The order of the levels of an algebraic well

In the continuum in three dimensions, H = −∇² + V(r) (ħ = 1, mass ½), with V(r) = −100/(1 + r²)^(3/2). A level's label starts with its number of radial nodes plus one. In what order do the lowest levels come, and how short a proof does each step have?

Bounds are rounded outwards (lower ones down, upper ones up), and each staircase's heights away from the curve that it bounds, sometimes with an extra margin. Gaps between levels come from the printed numbers.

At a fixed energy ε, the reduced radial function obeys w″ = Qw, with Q = ℓ(ℓ + 1)/r² + (V − ε). By Sturm's theorem its zeros count the sector's levels below ε, and raising Q can only remove zeros. So a staircase above Q can prove that one level is below ε, and a staircase below Q that the next is above. The table lists consecutive levels from a validated integration, with the running number of states, not counting spin. It then gives the gap to the next level, between the middles of their intervals and relative to the lower one's binding energy, a separating ε, and the fewest steps found for the two staircases, with at most 60 each and round radii.

level | E between | states | gap | ε | steps
1s | −67.71 and −67.70 | 1 | 27% | −58 | 4 + 2
1p | −49.21 and −49.20 | 4 | 27% | −43 | 9 + 5
2s | −36.07 and −36.06 | 5 | 7.9% | −35 | 38 + 15
1d | −33.21 and −33.20 | 10 | 28% | −29 | 10 + 8
2p | −24.03 and −24.02 | 13 | 18% | −22 | 28 + 8
1f | −19.81 and −19.80 | 20 | 17% | −18 | 16 + 22
3s | −16.35 and −16.34 | 21 | 13% | −15.3 | 39 + 34
2d | −14.19 and −14.18 | 26 | 33% | −12 | 20 + 16
3p | −9.547 and −9.546 | 29 | – | – | –

Three of these pairs of staircases are written out below. On a step of height ±k², let a be k times its length. Then y = w′/w becomes k(y + k tanh a)/(k + y tanh a) for +k², and k(y − k tan a)/(k + y tan a) for −k². w starts at zero, and the last step adds a zero if it's entered with y < −k. A wall is an infinitely high step, which starts w at zero or ends the count. Each row gives the radius where a step ends, its height (proved in interval arithmetic), a, the new y and the zeros so far. The proof itself uses unrounded a and y.

For 1p < −43, Q = 2/r² + 43 − 100/(1 + r²)^(3/2), and a staircase above Q must give at least one zero:
r | height | a | y | zeros
0.105 | wall | – | ∞ | 0
0.19 | 126.1 | 0.9545 | 15.14 | 0
0.275 | 3.6 | 0.1613 | 6.785 | 0
0.51 | −20 | 1.051 | −0.2816 | 0
0.61 | −13.8 | 0.3715 | −1.781 | 0
0.73 | −5.9 | 0.2915 | −3.218 | 0
0.89 | 3.9 | 0.3160 | −5.213 | 0
1.4 | 24.4 | 2.519 | 8.078 | 1
∞ | 43.1 | – | k ≈ 6.565 | 1

For 2s > −43, Q = 43 − 100/(1 + r²)^(3/2), and a staircase below Q must give at most one zero:
r | height | a | y | zeros
0.5 | −57.1 | 3.778 | 10.22 | 1
0.64 | −28.6 | 0.7487 | 1.892 | 1
0.78 | −16.8 | 0.5738 | −0.5834 | 1
0.95 | −6.1 | 0.4199 | −1.885 | 1
∞ | 4.8 | – | k ≈ 2.191 | 1

For 1d < −29, Q = 6/r² + 29 − 100/(1 + r²)^(3/2), and a staircase above Q must give at least one zero:
r | height | a | y | zeros
0.17 | wall | – | ∞ | 0
0.265 | 140.8 | 1.127 | 14.65 | 0
0.34 | 24.2 | 0.3690 | 7.987 | 0
0.42 | −3.9 | 0.1580 | 4.666 | 0
0.66 | −15.3 | 0.9388 | −0.2570 | 0
0.77 | −10.6 | 0.3581 | −1.521 | 0
0.89 | −5.1 | 0.2710 | −2.642 | 0
1.05 | 1.7 | 0.2086 | −4.070 | 0
1.5 | 14.7 | 1.725 | −128.6 | 0
∞ | 29.1 | – | k ≈ 5.394 | 1

For 2p > −29, Q = 2/r² + 29 − 100/(1 + r²)^(3/2), and a staircase below Q must give at most one zero:
r | height | a | y | zeros
0.13 | 49.8 | 0.9174 | 9.738 | 0
0.21 | −19.4 | 0.3524 | 4.478 | 0
0.67 | −38.9 | 2.869 | 7.784 | 1
0.8 | −23.9 | 0.6355 | 1.921 | 1
0.91 | −15.5 | 0.4331 | 0.08240 | 1
1.05 | −9.1 | 0.4223 | −1.258 | 1
1.25 | −2 | 0.2828 | −2.250 | 1
∞ | 5.8 | – | k ≈ 2.408 | 1

For 2p < −22, Q = 2/r² + 22 − 100/(1 + r²)^(3/2), and a staircase above Q must give at least two zeros:
r | height | a | y | zeros
0.041 | wall | – | ∞ | 0
0.075 | 1112.1 | 1.134 | 41.05 | 0
0.105 | 278.4 | 0.5006 | 22.81 | 0
0.135 | 105.1 | 0.3076 | 15.55 | 0
0.16 | 34.5 | 0.1468 | 11.84 | 0
0.185 | 3.9 | 0.04937 | 9.211 | 0
0.21 | −14.6 | 0.09552 | 7.185 | 0
0.24 | −26.3 | 0.1539 | 5.249 | 0
0.27 | −35.2 | 0.1780 | 3.608 | 0
0.31 | −40.5 | 0.2546 | 1.701 | 0
0.44 | −44.3 | 0.8653 | −4.702 | 0
0.52 | −40.4 | 0.5085 | −14.03 | 0
0.73 | −26.9 | 1.089 | 5.737 | 1
0.79 | −23.1 | 0.2884 | 3.184 | 1
0.83 | −20.6 | 0.1815 | 2.082 | 1
0.88 | −17.7 | 0.2104 | 1.071 | 1
0.93 | −14.9 | 0.1930 | 0.3003 | 1
0.96 | −13.3 | 0.1094 | −0.09941 | 1
1 | −11.3 | 0.1345 | −0.5564 | 1
1.05 | −8.9 | 0.1492 | −1.034 | 1
1.1 | −6.7 | 0.1294 | −1.446 | 1
1.15 | −4.7 | 0.1084 | −1.813 | 1
1.2 | −2.8 | 0.08367 | −2.149 | 1
1.3 | 0.6 | 0.07746 | −2.659 | 1
1.4 | 3.4 | 0.1844 | −3.152 | 1
1.6 | 7.9 | 0.5621 | −4.012 | 1
2.15 | 15 | 2.130 | 35.16 | 2
∞ | 22.1 | – | k ≈ 4.701 | 2

For 1f > −22, Q = 12/r² + 22 − 100/(1 + r²)^(3/2), and a staircase below Q must give no zeros:
r | height | a | y | zeros
0.31 | 59.72 | 2.396 | 7.857 | 0
0.41 | 14.17 | 0.3764 | 5.262 | 0
0.5 | −1.56 | 0.1124 | 3.470 | 0
0.85 | −8.61 | 1.027 | −0.4678 | 0
0.97 | −5.63 | 0.2847 | −1.233 | 0
1.1 | −2.23 | 0.1941 | −1.823 | 0
1.3 | 1.47 | 0.2425 | −2.389 | 0
∞ | 6.43 | – | k ≈ 2.536 | 0